Is there a gap in a four-state chain with the moves 10 ↔ 12, 11 ↔ 13 ↔ 33 and 21 ↔ 22?

Each site of an infinite chain has the states |0⟩, |1⟩, |2⟩, |3⟩, and H = Σhᵢ, where hᵢ acts on 2 consecutive sites as P₁ + P₂ + P₃ + P₄, with orthogonal projectors on
P₁: |10⟩ − |12⟩
P₂: |11⟩ − 2|13⟩ + |33⟩
P₃: |21⟩ − |22⟩
P₄: the span of |20⟩, |31⟩
Bound Δ, the infimum of the positive spectrum over all finite defects and domain walls between zero-energy states.

All bounds are rounded outwards (lower ones down, upper ones up). The percentage width comes from the printed bounds, as does the percentage after “at least”, which is rounded down.

Up to period 3, the repeating patterns on which no term acts are 0, 03, 23, 003 and 023.

Upper bounds. H maps a finite defect in such patterns only to other shapes and positions of it, and any positive level among these is at least Δ. A search of hundreds of defects for low levels gave these examples:
- …000 31 000… and …000 312 000… form a closed class, which stays in place. On it 2H = [[3,−1], [−1,5]]. Here the lowest level is (4 − √2)/2 ≤ 1.293.
- …000 1 000… and …000 12 000… form a closed class, which stays in place. On it 2H = [[1,−1], [−1,3]]. Here the lowest level is (2 − √2)/2 ≤ 0.2929.
- …000 11 3030… belongs to a closed class of 16 shapes, which stays in place. Here the lowest level is at most 0.03877, a root of 36x³ − 84x² + 29x − 1.
- …000 1010303 000… reaches more than 1000 shapes. Keeping 3, 10, 40, 200, 1000 of them, always adding the narrowest neighbour (widths up to 7, 7, 7, 7, 7), and minimizing ⟨H²⟩/⟨H⟩, which ignores zero modes, gives Δ ≤ 0.902, 0.146, 0.0964, 0.0317, 0.0306.

On 3 sites, h₁+h₂ splits the strings on which it acts into connected classes. Those with the lowest nonzero levels are:
010 012 (and 3 more with this spectrum): [[1,−1], [−1,1]]/2, eigenvalues 0, 1
100 120: [[1,−1], [−1,3]]/2, characteristic polynomial 2x² − 4x + 1, eigenvalues (2 − √2)/2, (2 + √2)/2
101 102 121 122: [[1,0,−1,0], [0,1,0,−1], [−1,0,2,−1], [0,−1,−1,2]]/2, characteristic polynomial x(x − 1)(2x² − 4x + 1), eigenvalues 0, (2 − √2)/2, 1, (2 + √2)/2
110 112 130 132 330 332: [[4,−3,−2,0,1,0], [−3,4,0,−2,0,1], [−2,0,4,0,−2,0], [0,−2,0,4,0,−2], [1,0,−2,0,1,0], [0,1,0,−2,0,1]]/6, characteristic polynomial x³(x − 1)(6x² − 12x + 5), eigenvalues 0 (×3), (6 − √6)/6, 1, (6 + √6)/6
111 113 131 133 311 313 331 333: [[2,−2,−2,1,0,0,1,0], [−2,5,0,−4,0,0,0,1], [−2,0,10,0,0,0,−2,0], [1,−4,0,5,0,0,0,−2], [0,0,0,0,7,−2,0,1], [0,0,0,0,−2,10,0,−2], [1,0,−2,0,0,0,7,0], [0,1,0,−2,1,−2,0,2]]/6, characteristic polynomial (x − 1)²(36x³ − 84x² + 29x − 1)(36x³ − 132x² + 125x − 9), eigenvalues 0.0388, 0.0783, 0.373, 1 (×2), …
the 9 strings connected to 210: characteristic polynomial x(192x⁸ − 1536x⁷ + 5008x⁶ − 8544x⁵ + 8144x⁴ − 4288x³ + 1153x² − 130x + 3), eigenvalues 0, 0.0304, 0.237, 0.419, 0.763, …

Lower bounds. Let εₘ be the least nonzero level of m consecutive terms with open ends. Terms more than 1 apart commute, so their products are ≥ 0, and ‖h‖ ≤ 1. Squaring the block and adding its translates, as Knabe did, then gives Δ ≥ (mεₘ − 1)/(m − 1), which no length below makes positive. More flexibly, a semidefinite program makes Σᵢⱼhᵢhⱼ/(m − |i − j|) − γΣhᵢ/m + Y⊗1 − 1⊗Y ≥ 0 on the block, where Y acts on the excited states of m − 1 terms, within each class of strings that they connect. Over all translates Y cancels and only distant products are missing, so H² ≥ γH and Δ ≥ γ.
m | largest matrix | εₘ ≥ | in the class of | unknowns in Y | γ | seconds
2 | 9 | 0.0303 | 210 | 5 | fails (≈ −0.92) | 0.02
3 | 38 | 0.0171 | 1010 | 103 | fails (≈ −0.052) | 0.08
4 | 152 | 0.0167 | 11010 | 1356 | 0.0204 | 2

What mattered at m = 4. Each version of that inequality is limited by a worst block state (uncertified), whose products at distance 0, 1, … add up to about the best γ, in units of its energy. With Y = 0 it has ≈0, ≈0, 50, 50% of its energy on successive terms (averaged over degenerate states), whereas Y forces equal shares.
version | % of its energy in the leading parts of h | products by distance | γ
Y = 0 | P₃: 59, P₁: 24, P₄: 16, P₂: 1 | 1.000, −1.293, ≈0, ≈0 | none
no products beyond distance 1 | P₂: 55, P₃: 20, P₄: 16, P₁: 9 | 1.000, −1.201 | none
full | P₂: 43, P₃: 23, P₄: 22, P₁: 12 | 1.0000, −1.0575, 0.0744, 0.0035 | 0.0204

So 0.0204 ≤ Δ ≤ 0.0306, a width of 33% of the upper bound. The level ε₄ ≤ 0.0168, with <1, 8, 56, 36% of its energy on successive terms, lies at least 17% below Δ: the ends put it inside the bulk gap.